A local energy with a node for a sech-type well on the line

(a) A particle on the line has H = −d²/dx² + V with V = −12 sech²x + 4 sech⁴x (ħ²/2m = 1). E₀ < E₁ < … are its levels among even states. Bound the excited level E₁.
(b) As in (a), with V = −20 sech²x + 4 sech⁴x.

Bounds are rounded outwards (lower ones down, upper ones up). Gaps and percentages come from the rounded numbers as printed.

(a) Put y = sech²x ∈ (0, 1], so that y′ = −2y tanh x, tanh²x = 1 − y and V = 4y² − 12y.

Let ξ = P exp(−∫W dx) have one node in x > 0. States that vanish at ξ's node form a subspace of codimension one, on which Barta's argument works on each side, so E₁ ≥ inf U with U = Hξ/ξ = V + W′ − W² + (2WP′ − P″)/P. W is chosen to cancel the pole, and primes mean d/dx.

Take P = y − 23/30 and W = (9/14) tanh x. Then
  2WP′ − P″ = 60y²/7 − 46y/7 = (60y/7)(y − 23/30)
  V + W′ − W² = −81/196 − 2145y/196 + 4y²
  U = −81/196 − 465y/196 + 4y²
  U + 39/50 = 1797/4900 − 465y/196 + 4y² = 4(y − 3/10)² + 33/4900 + 27y/980 ≥ 0
so E₁ ≥ −39/50 = −0.78.

Upper bound. The eigenvalues of H on any two-dimensional subspace, its Ritz values, lie above E₀ and E₁ in turn. Take φ = (sech x)^(1/2) and the orthogonal χ = (y − 1/2)φ. Matrix elements are taken as (g, Hh) = ∫(g′h′ + Vgh). Averaging over the normalized φ², ⟨yⁿ⁺¹⟩/⟨yⁿ⟩ = (2n + 1)/(2(n + 1)), so ⟨y⟩ = 1/2, ⟨y²⟩ = 3/8, ⟨y³⟩ = 5/16 and ⟨y⁴⟩ = 35/128. Then
  (φ, Hφ) = ⟨1/4 − 49y/4 + 4y²⟩ = 1/4 − 49/8 + 3/2 = −35/8
  (φ, Hχ) = ⟨−1/8 + 59y/8 − 61y²/4 + 4y³⟩ = −1/8 + 59/16 − 183/32 + 5/4 = −29/32
  (χ, Hχ) = ⟨1/16 − 69y/16 + 41y²/2 − 89y³/4 + 4y⁴⟩ = 1/16 − 69/32 + 123/16 − 445/64 + 35/32 = −17/64
  ‖χ‖² = ⟨1/4 − y + y²⟩ = 1/4 − 1/2 + 3/8 = 1/8
The Ritz values solve (E + 35/8)(E + 17/8) = 841/128, so E₀ ≤ −13/4 − √((9/8)² + 841/128) = −13/4 − √2006/16 < −6.04 and E₁ ≤ −13/4 + √((9/8)² + 841/128) = √2006/16 − 13/4 < −0.45.

So −0.78 ≤ E₁ ≤ −0.45, a gap of 5.9% of the spacing E₁ − E₀ (5.60). Numerically (uncertified) E₁ ≈ −0.470. On the same scale the lower bound misses it by 5.5%, and the upper by 0.36%.

(b) Put y = sech²x ∈ (0, 1], so that y′ = −2y tanh x, tanh²x = 1 − y and V = 4y² − 20y.

Take P = y − 21/25 and W = (13/8) tanh x. Then
  2WP′ − P″ = 25y²/2 − 21y/2 = (25y/2)(y − 21/25)
  V + W′ − W² = −169/64 − 1007y/64 + 4y²
  U = −169/64 − 207y/64 + 4y²
  U + 53/16 = 43/64 − 207y/64 + 4y² = 4(y − 207/512)² + 1183/65536 ≥ 0
so E₁ ≥ −53/16 > −3.32.

Upper bound. Take φ = (sech x)^(3/2) and the orthogonal χ = (y − 3/4)φ. Averaging over the normalized φ², ⟨yⁿ⁺¹⟩/⟨yⁿ⟩ = (2n + 3)/(2(n + 2)), so ⟨y⟩ = 3/4, ⟨y²⟩ = 5/8, ⟨y³⟩ = 35/64 and ⟨y⁴⟩ = 63/128. Then
  (φ, Hφ) = ⟨9/4 − 89y/4 + 4y²⟩ = 9/4 − 267/16 + 5/2 = −191/16
  (φ, Hχ) = ⟨−27/16 + 351y/16 − 113y²/4 + 4y³⟩ = −27/16 + 1053/64 − 565/32 + 35/16 = −45/64
  (χ, Hχ) = ⟨81/64 − 1305y/64 + 419y²/8 − 153y³/4 + 4y⁴⟩ = 81/64 − 3915/256 + 2095/64 − 5355/256 + 63/32 = −31/128
  ‖χ‖² = ⟨9/16 − 3y/2 + y²⟩ = 9/16 − 9/8 + 5/8 = 1/16
The Ritz values solve (E + 191/16)(E + 31/8) = 2025/256, so E₀ ≤ −253/32 − √((129/32)² + 2025/256) < −12.82 and E₁ ≤ −253/32 + √((129/32)² + 2025/256) < −2.99.

So −3.32 ≤ E₁ ≤ −2.99, a gap of 3.4% of the spacing E₁ − E₀ (9.82). Numerically (uncertified) E₁ ≈ −3.005. On the same scale the lower bound misses it by 3.2%, and the upper by 0.15%.